Order of two Bloch levels at Γ in a base-centred orthorhombic lattice with space group Aem2

A particle in the infinite continuum has H = −∇² + V, with

V = −0.6 C₁ − 0.3 C₂ + 0.8 C₃
C₁ = cos x
C₂ = sin 2z
C₃ = sin x sin y cos z

The coordinates are the phases bᵢ·r of the conventional cell's reciprocal basis, so ∇² = ∂x² + 1.5∂y² + 0.5∂z², with energies in units of ħ²b₁²/2m. Reciprocal vectors G = (h, j, l) have integer entries with j + l even, and |G|² = h² + 1.5j² + 0.5l².

At Bloch vector k = (0, 0, 0), sector A is odd under (x, y, z) → (−x, −y, z) and (−x, y + π, z). Sector B is even under (−x, y + π, z) and (x, −y + π, z). Bound their lowest levels, E_A and E_B, and Δ = E_B − E_A.

Bounds are rounded outwards (lower ones down, upper ones up). Percentages and bounds on Δ come from the printed numbers.

Term by term V ≥ −(0.6×1 + 0.3×1 + 0.8×1) = −1.7, and subdividing the cell proves V ≥ v = −1.18.

Sector A has symmetrized waves of kinetic energy 1, 2, 2, …, of which eleven are needed.

function | kinetic energy t | mean square
f₁ = sin x | 1 | 1/2
f₂ = sin y sin z | 2 | 1/4
f₃ = sin y cos z | 2 | 1/4
f₄ = cos x sin y cos z | 3 | 1/8
f₅ = sin x sin 2z | 3 | 1/4
f₆ = sin x cos 2z | 3 | 1/4
f₇ = sin 2x | 4 | 1/2
f₈ = cos 2x sin y cos z | 6 | 1/8
f₉ = sin y sin 3z | 6 | 1/4
f₁₀ = sin x cos 2y | 7 | 1/4
f₁₁ = sin x cos 2y cos 2z | 9 | 1/8

C₁f₁ = (1/2) f₇
C₂f₁ = f₅
C₃f₁ = (1/2) f₃ − (1/2) f₈
Vf₁ = 0.4 f₃ − 0.3 f₅ − 0.3 f₇ − 0.4 f₈
C₁f₃ = f₄
C₂f₃ = (1/2) f₂ + (1/2) f₉
C₃f₃ = (1/4) f₁ + (1/4) f₆ − (1/4) f₁₀ − (1/4) f₁₁
Vf₃ = 0.2 f₁ − 0.15 f₂ − 0.6 f₄ + 0.2 f₆ − 0.15 f₉ − 0.2 f₁₀ − 0.2 f₁₁

So f₁ has energy θ = 1, and squared couplings (after normalization) w₃ = 0.4²/2 = 0.08, w₅ = 0.3²/2 = 0.045, w₇ = 0.3² = 0.09 and w₈ = 0.4²/4 = 0.04. Orthogonal to f₁ and f₃, H ≥ t + v ≥ 2 − 1.18 = 0.82. So E = 0.766 is a lower bound if the Schur complement of H − E on f₁ and f₃ is nonnegative. Each other function lowers that by at most the product of its couplings over t + v − E, which leaves 1/2 × [[a, b], [b, c]], with
a = 0.234 − 0.045/1.054 − 0.09/2.054 − 0.04/4.054 ≥ 0.1376
c = 0.617 − 0.01125/0.054 − 0.11/1.054 − 0.01125/4.054 − 0.02/5.054 − 0.01/7.054 ≥ 0.2961
b = 0.2
As a > 0 and ac ≥ b², E_A ≥ 0.766. From above, f₁ + u f₃ has energy (1 + 0.4 u + u²)/(1 + 0.5 u²), and u = −0.37 gives E_A ≤ 0.926.

Sector B starts at t = 0, 1, 2, …, of which seven are needed.

function | t | mean square
g₁ = 1 | 0 | 1
g₂ = cos x | 1 | 1/2
g₃ = sin 2z | 2 | 1/2
g₄ = sin x sin y cos z | 3 | 1/8
g₅ = cos x sin 2z | 3 | 1/4
g₆ = cos 2x | 4 | 1/2
g₇ = sin 2x sin y cos z | 6 | 1/8

C₁g₁ = g₂
C₂g₁ = g₃
C₃g₁ = g₄
Vg₁ = −0.6 g₂ − 0.3 g₃ + 0.8 g₄
C₁g₂ = (1/2) g₁ + (1/2) g₆
C₂g₂ = g₅
C₃g₂ = (1/2) g₇
Vg₂ = −0.3 g₁ − 0.3 g₅ − 0.3 g₆ + 0.4 g₇

Here θ = 0, and w₂ = 0.6²/2 = 0.18, w₃ = 0.3²/2 = 0.045 and w₄ = 0.8²/8 = 0.08. Keeping g₁ and g₂, with E = −0.235 below 2 − 1.18:
a = 0.235 − 0.045/1.055 − 0.08/2.055 ≥ 0.1534
c = 0.6175 − 0.0225/2.055 − 0.045/3.055 − 0.02/5.055 ≥ 0.5878
b = −0.3
As a > 0 and ac ≥ b², E_B ≥ −0.235. From above, g₁ + u g₂ has energy (−0.6 u + 0.5 u²)/(1 + 0.5 u²), and u = 0.52 gives E_B ≤ −0.155.

So far −1.161 ≤ Δ ≤ −0.921, which already puts B lower. Now let P project on a sector's n functions of least kinetic energy, listed above or not. Ritz's upper bound ignores the rest. Schur's lower bound keeps the couplings to them, but lowers V to −1.18 among them. Aronszajn's lowers W = V + 1.18 ≥ 0 to WP(PWP)⁻¹PW, and also bounds the second level, which Temple's inequality needs.

sector | n | Ritz (upper) | Schur | Aronszajn | Temple | (upper − best lower)/splitting | time
A | 1 | 1.00 | 0.58 | 0.63 | no bound | 35% | 3 ms
A | 3 | 0.925 | 0.809 | 0.824 | 0.605 | 9.5% | 3 ms
A | 7 | 0.895 | 0.839 | 0.843 | 0.732 | 4.9% | 3 ms
A | 17 | 0.85827 | 0.85770 | 0.85772 | 0.85332 | 0.052% | 3 ms
A | 46 | 0.8577802 | 0.8577789 | 0.8577789 | 0.8577573 | 0.00012% | 6 ms
B | 1 | 0.00 | −0.56 | −0.46 | −1.03 | 43% | 3 ms
B | 4 | −0.174 | −0.220 | −0.216 | −0.254 | 4.0% | 3 ms
B | 9 | −0.2019 | −0.2042 | −0.2041 | −0.2105 | 0.21% | 4 ms
B | 21 | −0.203693 | −0.203740 | −0.203739 | −0.204023 | 0.0043% | 5 ms
B | 48 | −0.20373383 | −0.20373408 | −0.20373408 | −0.20373680 | 2.4×10⁻⁵% | 9 ms

Hence −1.06151428 ≤ Δ ≤ −1.06151273, and B is lower. Among all the levels at this k (uncertified), E_A is band 2 and E_B is band 1.

First-order perturbation theory gives Δ = −1. Second order gives 1 − 0.08/1 − 0.045/2 − 0.09/3 − 0.04/5 ≈ 0.8595 for A, which is provably too high, by about 0.16% of |Δ|. For B it gives 0 − 0.18/1 − 0.045/2 − 0.08/3 ≈ −0.2292, which is provably too low, by about 2.4% of |Δ|.

Against E_B ≈ −0.203734, at n = 9 the Ritz value, −0.201997, is 0.001737 too high and the Schur bound, −0.204117, is 0.000383 too low. The omitted part of the state has mean kinetic energy 6.2 and mean potential −0.1 (uncertified), where the bound assumes −1.18. Giving every omitted function the least of their kinetic energies, 6, makes the Schur bound −0.204201, which multiplies its error by 1.2. Using the floor −1.7 instead makes the Schur bound −0.204358, which multiplies its error by 1.6.